Weighted cluster bounds for the t–J model on the square lattice with flux π at n = 1/2

Spin-½ electrons move on an infinite two-dimensional lattice with sites A and B in each cell, and the operators c are projected so that no site is doubly occupied. Each cell's bonds, with the far end's cell offset in brackets, are of two types:
  α: A–B, B–A(1,0), with t = 1
  β: A–A(0,1), with t = 1; B–B(0,1), with t = −1
Each site has four bonds.

  H = Σ_bonds [−t T_ij + J(S_i·S_j − (1/4) n_i n_j)],

with T_ij = Σ_σ (c†_iσ c_jσ + h.c.), n_i = n_i↑ + n_i↓ and S_i the spin at i. Here J = 0.5. There are n = 1/2 electrons per site, or 1 per cell, and e is the ground-state energy per site. How well do clusters of 2 to 10 sites bound e from below?

Bounds are rounded outwards (lower ones down, upper ones up). Unless stated otherwise, gaps and percentages come from the printed numbers.

Single bonds. First write H as a sum of two-site operators h.
  α, 2 per cell: h = −T_12 + 0.5 S_1·S_2 − 0.125 n_1 n_2. With N = 0 to 2 electrons the lowest levels are 0, −1 and −0.5.
  β, 2 per cell: the same h as α.
The minima add, so e ≥ [2 × (−1) + 2 × (−1)]/2 = −2.0000.

Upper bounds come from trial states. Uncorrelated sites, filled at random, have energy −0.0625. A Fermi sea with one fixed spin direction on each site (a net spin of 0.25 per site) gives e ≤ −0.9580. Separate strips holding 7/8 of the bonds, in matrix-product states of bond dimension 50, give e ≤ −0.9038. A gap is the distance from a lower bound to −0.9580, relative to the energy −0.0625 + 0.9580 = 0.8955 gained over the uncorrelated sites.

Anderson's clusters. Averaging a ground state over the lattice's symmetries keeps its energy and gives equivalent terms equal means. All sites are equivalent. Symmetries may change signs of c, so within a type a hopping on a bond of opposite t counts with a minus sign. So if a cluster operator h has the same total coefficient, for each type of term, as one cell of H − μ Σ n_i, then 2e − μ = ⟨h⟩, which is at least the lowest level λ of h over all sectors of particle number and Sᶻ. Each bound has its own best μ, and a cluster's means refer to a mixture of the lowest states of h with the right density. The table gives the lower bound on e when each total is shared equally, and when the shares are optimized. Sites are named by position, so B10 is site B of cell (1,0).
row | sites | shape | bonds | largest sector | equal weights | optimized | gap | seconds
(a) | A00 B00 A01 | path | 1α 1β | 6 | −1.5502 | −1.5448 | 66% | <0.1
(b) | A00 B00 A01 B01 | 4-ring | 2α 2β | 12 | −1.4143 | −1.4143 | 51% | <0.1
(c) | A00 B00 B01 A10 | star | 2α 1β | 12 | −1.5317 | −1.5191 | 63% | <0.1
(d) | A00 B00 A01 B01 A02 | 4-ring, one dangling site | 2α 3β | 30 | −1.3453 | −1.2696 | 35% | 0.1
(e) | B00 A01 B01 B02 A11 | star | 2α 2β | 30 | −1.3184 | −1.3096 | 39% | <0.1
(f) | A00 B00 A01 B01 A02 B02 | two 4-rings | 3α 4β | 90 | −1.3052 | −1.2420 | 32% | 0.1
(g) | A00 B00 A01 B01 B02 A11 | 4-ring, two dangling sites | 3α 3β | 90 | −1.3274 | −1.1760 | 24% | 0.2
(h) | A00 B00 A01 B01 A02 B02 A11 | two 4-rings, one dangling site | 4α 4β | 210 | −1.2336 | −1.1446 | 21% | 0.3
(i) | A00 B00 A01 B01 A02 B02 A10 A11 | three 4-rings | 5α 5β | 560 | −1.2097 | −1.1260 | 19% | 1
(j) | B00 A01 B01 A02 B02 B03 A11 A12 | two 4-rings, two dangling sites | 4α 5β | 560 | −1.2425 | −1.1359 | 20% | 0.5
(k) | A00 B00 A01 B01 A02 B02 A10 A11 A12 | four 4-rings | 6α 6β | 1680 | −1.1663 | −1.1039 | 16% | 1
(l) | A00 B00 A01 B01 A02 B02 B03 A11 A12 | three 4-rings, one dangling site | 5α 6β | 1680 | −1.2004 | −1.1134 | 17% | 4
(m) | A00 B00 A01 B01 A02 B02 B03 A10 A11 A12 | four 4-rings, one dangling site | 6α 7β | 4200 | −1.1739 | −1.0935 | 15% | 8
(n) | B00 A01 B01 A02 B02 B03 A10 A11 B11 A12 | three 4-rings, two dangling sites | 6α 6β | 4200 | −1.1988 | −1.1052 | 16% | 22
With equal weights (g), (j), (m) and (n) each lose to some smaller cluster. Optimized, (h) with 7 sites beats every equal-weight row. At equal size, optimized (g) beats (f) despite having fewer bonds.

Number the sites as listed, from 1. Row (a) has bonds α 12, β 13. Its optimized weights, at μ = −1, round to
  h = −2 T_12 − 2 T_13 + S_1·S_2 + S_1·S_3 − 0.25 n_1 n_2 − 0.25 n_1 n_3 + n_1 + 0.5 n_2 + 0.5 n_3.
With 0, 1, 2, … electrons the lowest levels are about 0.00, −2.089, −2.089, 0.50. The proved minimum gives e ≥ [−2.0895 − 1]/2 ≥ −1.5448.

Row (f) has bonds α 12 34 56, β 13 24 35 46. Its optimized weights, at μ = −0.64, round to
  h = −0.36(T_12 + T_56)/2 − 1.64 T_34 − (T_13 + T_35)/2 + (T_24 + T_46)/2 + 0.24(S_1·S_2 + S_5·S_6)/2 + 0.76 S_3·S_4 + 0.5(S_1·S_3 + S_3·S_5)/2 + 0.5(S_2·S_4 + S_4·S_6)/2 − 0.12(n_1 n_2 + n_5 n_6)/2 − 0.13 n_3 n_4 − 0.13(n_1 n_3 + n_3 n_5)/2 − 0.12(n_2 n_4 + n_4 n_6)/2 + 0.37(n_1 + n_5)/2 + 0.37(n_2 + n_6)/2 + 0.27 n_3 + 0.27 n_4.
The levels are about 0.00, −1.62, −1.847, −1.845, −1.842, −1.40, −0.11. The proved minimum gives e ≥ [−1.8469 − 0.64]/2 ≥ −1.2435. A separate certificate, not shown, has less rounded coefficients, and its own minimum over all particle numbers gives −1.2420.

Row (g) has bonds α 12 34 46, β 13 24 45. Its optimized weights, at μ = −1, round to
  h = −0.58 T_12 − 0.99 T_34 − 0.43 T_46 − 0.58 T_13 + 0.99 T_24 + 0.43 T_45 + 0.87 S_1·S_2 + 0.51 S_3·S_4 − 0.38 S_4·S_6 + 0.87 S_1·S_3 + 0.51 S_2·S_4 − 0.38 S_4·S_5 − 0.61 n_1 n_2 − 0.14 n_3 n_4 + 0.5 n_4 n_6 − 0.61 n_1 n_3 − 0.14 n_2 n_4 + 0.5 n_4 n_5 + 1.01 n_1 + 0.77 n_2 + 0.77 n_3 − 0.11 n_4 − 0.22 n_5 − 0.22 n_6.
The levels are about 0.00, −1.357, −1.357, −1.352, −1.352, −1.22, 0.04. The proved minimum gives e ≥ [−1.3569 − 1]/2 ≥ −1.1785. A separate certificate with less rounded coefficients gives −1.1760.

Row (k) has bonds α 12 27 34 48 56 69, β 13 24 35 46 78 89. In its certificate, at μ = −0.69, h is the sum over rows of the coefficient times the average of the operators.
operators | equal share | mean at equal shares (uncertified) | optimized coefficient, rounded
T_ij on α bonds, total −2:
  T_12, T_27, T_56, T_69 | 2/3 | 0.60 | −0.79
  T_34, T_48 | 1/3 | 0.48 | −1.21
T_ij on β bonds, total −2:
  T_13, T_35, T_78, T_89 | 2/3 | 0.60 | −0.79
  −T_24, −T_46 | 1/3 | 0.48 | −1.21
S_i·S_j on α bonds, total 1:
  S_1·S_2, S_2·S_7, S_5·S_6, S_6·S_9 | 2/3 | −0.02 | 0.67
  S_3·S_4, S_4·S_8 | 1/3 | 0.04 | 0.33
n_i n_j on α bonds, total −0.25:
  n_1 n_2, n_2 n_7, n_5 n_6, n_6 n_9 | 2/3 | 0.16 | −0.52
  n_3 n_4, n_4 n_8 | 1/3 | 0.22 | 0.27
S_i·S_j on β bonds, total 1:
  S_1·S_3, S_3·S_5, S_7·S_8, S_8·S_9 | 2/3 | −0.02 | 0.67
  S_2·S_4, S_4·S_6 | 1/3 | 0.04 | 0.33
n_i n_j on β bonds, total −0.25:
  n_1 n_3, n_3 n_5, n_7 n_8, n_8 n_9 | 2/3 | 0.16 | −0.52
  n_2 n_4, n_4 n_6 | 1/3 | 0.22 | 0.27
n_i, total 1.38:
  n_1, n_5, n_7, n_9 | 4/9 | 0.47 | 0.7
  n_2, n_6 | 2/9 | 0.52 | 0.39
  n_3, n_8 | 2/9 | 0.52 | 0.38
  n_4 | 1/9 | 0.53 | −0.09
The levels are about 0.00, −1.17, −1.35, −1.44, −1.519, −1.518, −1.518, −1.32, −1.15, 0.09. The proved minimum gives e ≥ [−1.5189 − 0.69]/2 ≥ −1.1045. A separate certificate with less rounded coefficients gives −1.1039. Equal weights let ⟨T_13⟩ exceed ⟨−T_24⟩ by 0.12, and the optimum brings both to about 0.52.

Reweighting (k) gains 0.0624, or 30% of its gap at equal weights. By the unrounded bounds of separate runs, reweighting only T_ij gives 82% of that gain, only S_i·S_j gives 19%, only n_i n_j gives 9% and only n_i gives 3%. Reweighting all but T_ij gives 53%, all but S_i·S_j gives over 99%, all but n_i n_j gives 96% and all but n_i gives 95%.

The gap 0.1459 of (k) splits among the terms of H by the difference of their uncertified means (each T as on the first bond of its type):
term | coefficient per site | mean in the bound | in the best trial state | part of the gap
T_ij on α bonds | −1 | 0.5215 | 0.4790 | 0.043
T_ij on β bonds | −1 | 0.5215 | 0.4790 | 0.043
S_i·S_j on α bonds | 0.5 | −0.0144 | 0.0482 | 0.031
n_i n_j on α bonds | −0.125 | 0.1859 | 0.1926 | −0.001
S_i·S_j on β bonds | 0.5 | −0.0144 | 0.0482 | 0.031
n_i n_j on β bonds | −0.125 | 0.1859 | 0.1926 | −0.001

Result: −1.0935 ≤ e ≤ −0.9580, a gap of 15%. The lower bound comes from row (m), by a separate certificate that is not shown.